Seven particles with a Gaussian well: the lowest level of each permutation symmetry

Seven particles of equal mass move in the three-dimensional continuum at zero total momentum, with H = Σpᵢ²/2m + Σv(rᵢⱼ) over 21 pairs and v(r) = −8 exp(−r²). Units are ħ = m = 1. Functions of their positions are sorted by Young diagrams, from the symmetric [7] to the antisymmetric [1,1,1,1,1,1,1]. Bound the bottom E of the spectrum for each diagram. Which orderings follow?

Bounds and ranges are rounded outwards (lower ends down, upper ends up). Gaps come from the printed numbers.

Pairs. At zero total momentum H is the sum over pairs of ap² + v with a = 2/7 (Hall–Post), so an even pair is above that operator's lowest even level, and an odd pair above its lowest odd one (0 if there is none). These are at least −4.025 and −1.813. On average, even pairs outnumber odd ones by the diagram's content, Σ(column − row).
Stars. H is also half the sum, over each choice of a central particle, of the others moving independently around it in ap² + v with a = 1/6 (Lévy-Leblond). They must fill its levels as if each column of the diagram were one kind of fermion. Let Fₙ be the sum of the lowest n states; labels such as 1p count the levels within a partial wave. A column of length n then contributes [(7 − n)Fₙ + nFₙ₋₁]/2. The lowest states are at or above −4.859 (1s), −3.006 (1p ×3), −1.642 (2s) and −1.378 (1d ×5).
diagram | content | even, odd pairs | pairs: E ≥
[7] | 21 | 21, 0 | −84.53
[6,1] | 14 | 17.5, 3.5 | −76.79
[5,2] | 9 | 15, 6 | −71.26
[5,1,1] | 7 | 14, 7 | −69.05
[4,3] | 6 | 13.5, 7.5 | −67.94
[4,2,1] | 3 | 12, 9 | −64.62
[4,1,1,1] | 0 | 10.5, 10.5 | −61.30
[3,3,1] | 1 | 11, 10 | −62.41
[3,2,2] | −1 | 10, 11 | −60.20
[3,2,1,1] | −3 | 9, 12 | −57.99
[3,1,1,1,1] | −7 | 7, 14 | −53.56
[2,2,2,1] | −6 | 7.5, 13.5 | −54.67
[2,2,1,1,1] | −9 | 6, 15 | −51.35
[2,1,1,1,1,1] | −14 | 3.5, 17.5 | −45.82
[1,1,1,1,1,1,1] | −21 | 0, 21 | −38.08
Stars beat pairs for none of these; for [1,1,1,1,1,1,1] they give 3.5 F₆ ≥ −59.14.

Upper bounds come from one determinant for each column, a product that has exactly that symmetry because the columns fill nested sets of oscillator orbitals, the lowest being exp(−r²/2s), filled in the order x, y, z, xx, xy, xz, yy, …. With Q quanta, their internal kinetic energy is (Q + 9)/2s, and their potential energy is a sum of Talmi integrals Iₖ, the means of v in the densities r²ᵏ exp(−r²/2s). As v is concave in r², any tangent α + λr² lies above it, and that solvable problem bounds E from the same side (envelope theory). The gap to the best lower bound is relative to the size of the lower bound.
diagram | Q | ⟨V⟩ | s | E ≤ | envelope: E ≤ | gap
[7] | 0 | 21I₀ | 0.125 | −84.21 | −79.87 | 0.38%
[6,1] | 1 | (35/2)I₀ + (7/2)I₁ | 0.129 | −76.23 | −71.02 | 0.73%
[5,2] | 2 | (59/4)I₀ + (11/2)I₁ + (3/4)I₂ | 0.134 | −68.51 | −62.38 | 3.9%
[5,1,1] | 2 | 14I₀ + 7I₁ | 0.134 | −68.32 | −62.38 | 1.1%
[4,3] | 3 | (51/4)I₀ + 6I₁ + (9/4)I₂ | 0.139 | −61.05 | −53.95 | 10%
[4,2,1] | 3 | (23/2)I₀ + (17/2)I₁ + I₂ | 0.138 | −60.73 | −53.95 | 6.0%
[4,1,1,1] | 3 | (21/2)I₀ + (21/2)I₁ | 0.138 | −60.47 | −53.95 | 1.4%
[3,3,1] | 4 | (39/4)I₀ + (17/2)I₁ + (11/4)I₂ | 0.144 | −53.41 | −45.74 | 14%
[3,2,2] | 4 | 9I₀ + 10I₁ + 2I₂ | 0.143 | −53.20 | −45.74 | 12%
[3,2,1,1] | 4 | (33/4)I₀ + (23/2)I₁ + (5/4)I₂ | 0.143 | −53.00 | −45.74 | 8.6%
[3,1,1,1,1] | 5 | (27/4)I₀ + (109/8)I₁ − 2I₂ + (21/8)I₃ | 0.15 | −46.39 | −37.76 | 13%
[2,2,2,1] | 5 | 6I₀ + (25/2)I₁ + (5/2)I₂ | 0.148 | −45.60 | −37.76 | 17%
[2,2,1,1,1] | 6 | (81/16)I₀ + (231/16)I₁ − (33/16)I₂ + (57/16)I₃ | 0.156 | −39.47 | −30.01 | 23%
[2,1,1,1,1,1] | 7 | (25/8)I₀ + (67/4)I₁ − (35/8)I₂ + (11/2)I₃ | 0.163 | −32.79 | −22.51 | 28%
[1,1,1,1,1,1,1] | 9 | (157/8)I₁ − (31/4)I₂ + (73/8)I₃ | 0.179 | −19.95 | −8.31 | 48%

What follows. The bounds order 83 of the 105 pairs of diagrams, through chains of these steps: [7] is below [6,1]; [6,1] is below [5,2] and [5,1,1]; [5,2] and [5,1,1] are below [4,3], [4,2,1], [4,1,1,1] and [3,3,1]; [4,3], [4,2,1] and [4,1,1,1] are below [3,2,2], [3,2,1,1], [3,1,1,1,1] and [2,2,2,1]; [3,3,1], [3,2,2] and [3,2,1,1] are below [2,2,1,1,1] and [2,1,1,1,1,1]; [3,1,1,1,1] is below [2,1,1,1,1,1] and [1,1,1,1,1,1,1]; and more. Among them are [5,1,1] < [4,3] and [4,1,1,1] < [3,2,2], where neither diagram comes from the other by moving boxes downwards. The step from [7] to [6,1] costs between 7.42 and 8.30.